Is there a gap in a chain of 3 species with biased exchange?

Each site of an infinite chain has the states |0⟩, |1⟩, |2⟩, and H = Σhᵢ, where hᵢ acts on 2 consecutive sites as P₁ + P₂ + P₃ + (1/2)P₄, with orthogonal projectors on
P₁: |01⟩ − 3|10⟩
P₂: |02⟩ − 2|20⟩
P₃: |12⟩ − 2|21⟩
P₄: |11⟩
Bound Δ, the infimum of the positive spectrum over all finite defects and domain walls between zero-energy states.

All bounds are rounded outwards (lower ones down, upper ones up). The percentage width comes from the printed bounds, as does the percentage after “at least”, which is rounded down.

The moves conserve the counts N(1) and N(2). Up to period 3, the repeating patterns on which no term acts are 0 and 2.

Upper bounds. H maps a finite defect in such patterns only to other shapes and positions of it, and any positive level among these is at least Δ (z is the Bloch phase per step, tried at ±1). A search of hundreds of defects for low levels gave these examples:
- …000 1 000… only hops, in steps of 1. On it 10H = 10 − 3z − 3z⁻¹. At z = 1 this is 2/5.
- …000 2 000… only hops, in steps of 1. On it 5H = 5 − 2z − 2z⁻¹. At z = 1 this is 1/5.

On 3 sites, h₁+h₂ splits the strings on which it acts into connected classes:
001 010 100: [[1,−3,0], [−3,10,−3], [0,−3,9]]/10, eigenvalues 0, 7/10, 13/10
002 020 200 (and 2 more with this spectrum): [[1,−2,0], [−2,5,−2], [0,−2,4]]/5, eigenvalues 0, 3/5, 7/5
011 101 110: [[6,−3,0], [−3,10,−3], [0,−3,14]]/10, characteristic polynomial (x − 1)(50x² − 100x + 33), eigenvalues (10 − √34)/10, 1, (10 + √34)/10
012 021 102 120 201 210: [[3,−4,−3,0,0,0], [−4,10,0,0,−4,0], [−3,0,11,−4,0,0], [0,0,−4,10,0,−4], [0,−4,0,0,9,−3], [0,0,0,−4,−3,17]]/10, eigenvalues 0, 3/5 (×2), 7/5 (×2), 2
111: 1
112 121 211: [[7,−4,0], [−4,10,−4], [0,−4,13]]/10, characteristic polynomial (x − 1)(100x² − 200x + 59), eigenvalues (10 − √41)/10, 1, (10 + √41)/10

A short certificate, checked exactly, is M = {h₁,h₂} + ΣᵢΣ_P aᵢ(P) g(P) Pᵢ ≥ 0, where h = Σg(P) P:
projector | g | a₁, a₂ | g − Σa
P₁ | 1 | 0.67, 0.14 | 0.19
P₂, P₃ | 1 | 0.4, 0.41 | 0.19
P₄ | 1/2 | 0.24, 0.07 | 0.19
The anticommutators have total weight 1 at distance 1, as in H², and farther terms commute and have products ≥ 0. So the translates of M add up to at most H² − 0.19H, and Δ ≥ 0.19.

Lower bounds. Let εₘ be the least nonzero level of m consecutive terms with open ends. Terms more than 1 apart commute, so their products are ≥ 0, and ‖h‖ ≤ 1. Squaring the block and adding its translates, as Knabe did, then gives Δ ≥ (mεₘ − 1)/(m − 1). Gosset and Mozgunov's weights j(m + 1 − j) on the terms give (28/27)(ε₆ − 3/28) at m = 6. More flexibly, a semidefinite program makes Σᵢⱼhᵢhⱼ/(m − |i − j|) − γΣhᵢ/m + Y⊗1 − 1⊗Y ≥ 0 on the block, where Y acts on the excited states of m − 1 terms, within each class of strings that they connect. Over all translates Y cancels and only distant products are missing, so H² ≥ γH and Δ ≥ γ.
m | largest matrix | εₘ ≥ | in the class of | Knabe | Gosset–Mozgunov | unknowns in Y | γ | seconds
2 | 6 | 0.3596 | 112 | none | none | 4 | 0.199946 | 0.05
3 | 12 | 0.3014 | 1122 | none | 0.00194 | 40 | 0.199999 | 0.1
4 | 30 | 0.2684 | 01122 | 0.0245 | 0.0814 | – | not run | 0.03
5 | 90 | 0.2464 | 011222 | 0.058 | 0.113 | – | not run | 0.06
6 | 210 | 0.2338 | 0112222 | 0.0805 | 0.131 | – | not run | 0.2

What mattered at m = 3. Each version of that inequality is limited by a worst block state (uncertified), whose products at distance 0, 1, … add up to about the best γ, in units of its energy. With Y = 0 it has 41, 42, 17% of its energy on successive terms, whereas Y forces equal shares.
version | % of its energy in the leading parts of h | products by distance | γ
Y = 0 | P₄: 54, P₃: 46 | 0.728, −0.621, 0.0001 | 0.106
no products beyond distance 1 | P₃: 97, P₂: 2, P₄: 1, the rest: <1 | 0.992, −0.792 | 0.199992
full | P₂: 64, P₃: 36 | 1.000, −0.800, ≈0 | 0.199999

So 0.199999 ≤ Δ ≤ 1/5, a width of under 0.001% of the upper bound. The level ε₆ exceeds Δ by at least 16%.